A strict-correlation bound on the ground state of three electrons hopping on 5 sites of a Lieb lattice

A finite lattice model has three spin-polarized electrons, at most one per site. The sites are A (0,0), B (0,1), C (0,2), D (1,2), E (0,3):

  A
  B
  C D
  E

The Coulomb pair energy 36/r is rounded to w = 36, 25, 18, 16, 12 at squared distances r² = 1, 2, 4, 5, 9. With n_i counting the particles on site i, the Hamiltonian is Ĥ = T + W, where W is the total repulsion and T hops with amplitude −t = −5 along the bonds AB, BC, CD, CE. E₀ is its lowest eigenvalue.

Bounds are rounded outwards (lower ones down, upper ones up). Gaps come from the printed numbers.

The pair energies are
   B  C  D  E
A 36 18 16 12
B    36 25 18
C       36 36
D          25

Upper bounds. Without hopping, the best configuration (list of occupied sites) is ADE, with repulsion 16 + 12 + 25 = 53, so E₀ ≤ 53. A trial vector from diagonalizing 10 states gives E₀ ≤ 48.539, with ⟨n⟩ = A 0.92, B 0.09, C 0.15, D 0.90, E 0.94. Gaps are relative to the 4.461 that hopping gains.

Lower bounds. For any potential u, Ĥ = (T + Σ u_i n_i) + (W − Σ u_i n_i). The first part describes free fermions, and is at least the sum of its lowest filled levels, which are rounded down here. The second is classical, and is at least its minimum over the 10 configurations.
1. Take u = 0. The filled levels sum to −9.239 − 3.827 + 0.000 = −13.066. The classical minimum is 53, at ADE. So E₀ ≥ 39.934 (gap 193%).
2. Take the mean field of the trial occupations, Σ_{j≠i} w_ij ⟨n_j⟩, rounded and shifted: u = (0, 46, 54, 14, 9). The filled levels sum to −0.543 + 8.383 + 13.449 = 21.289. The classical minimum is 90 − 109 = −19, at BCE. So E₀ ≥ 2.289 (gap 1037%).
3. Maximize over u, which is Kohn–Sham theory with the strictly correlated functional, and round: u = (2, 17, 17, 4, 0). The filled levels sum to −1.957 + 0.453 + 2.875 = 1.371. The classical minimum is 66 − 19 = 47, at ABE (tied with ACD, ACE, ADE and BDE). So E₀ ≥ 48.371 (gap 3.8%).

Before u is rounded, mixtures of the free ground states and of the classical minima share one density, A 0.90, B 0.10, C 0.16, D 0.90, E 0.94 (uncertified). The determinant of the filled levels is itself a trial state, with energy at most 48.7. The gap of 0.168 has two sources: the trial vector lies 0.064 above step 3's sum of levels and 0.104 above its classical minimum. Eight of the vector's likeliest configurations are
configuration | repulsion W | Σu | W − Σu above its minimum | probability
ADE | 16 + 12 + 25 = 53 | 6 | 0 | 0.775
ACE | 18 + 12 + 36 = 66 | 19 | 0 | 0.088
BDE | 25 + 18 + 25 = 68 | 21 | 0 | 0.069
ACD | 18 + 16 + 36 = 70 | 23 | 0 | 0.051
ABE | 36 + 12 + 18 = 66 | 19 | 0 | 0.0075
BCE | 36 + 18 + 36 = 90 | 34 | 9 | 0.0046
BCD | 36 + 25 + 36 = 97 | 38 | 12 | 0.0025
ABD | 36 + 16 + 25 = 77 | 23 | 7 | 0.0015

Changing the hopping, with u optimized anew and each gap relative to that hopping's gain:
t | E₀ ≥, with u = 0 | E₀ ≥, best u | E₀ ≤ | gap
1 | 50.3 | 52.79821 | 52.79876 | 0.27%
2 | 47.7 | 52.2007 | 52.2087 | 1.0%
5 | 39.9 | 48.371 | 48.539 | 3.8%
8 | 32.0 | 42.568 | 43.069 | 5.0%
20 | 0.7 | 13.80 | 15.44 | 4.4%
80 | −156.1 | −141.55 | −138.66 | 1.5%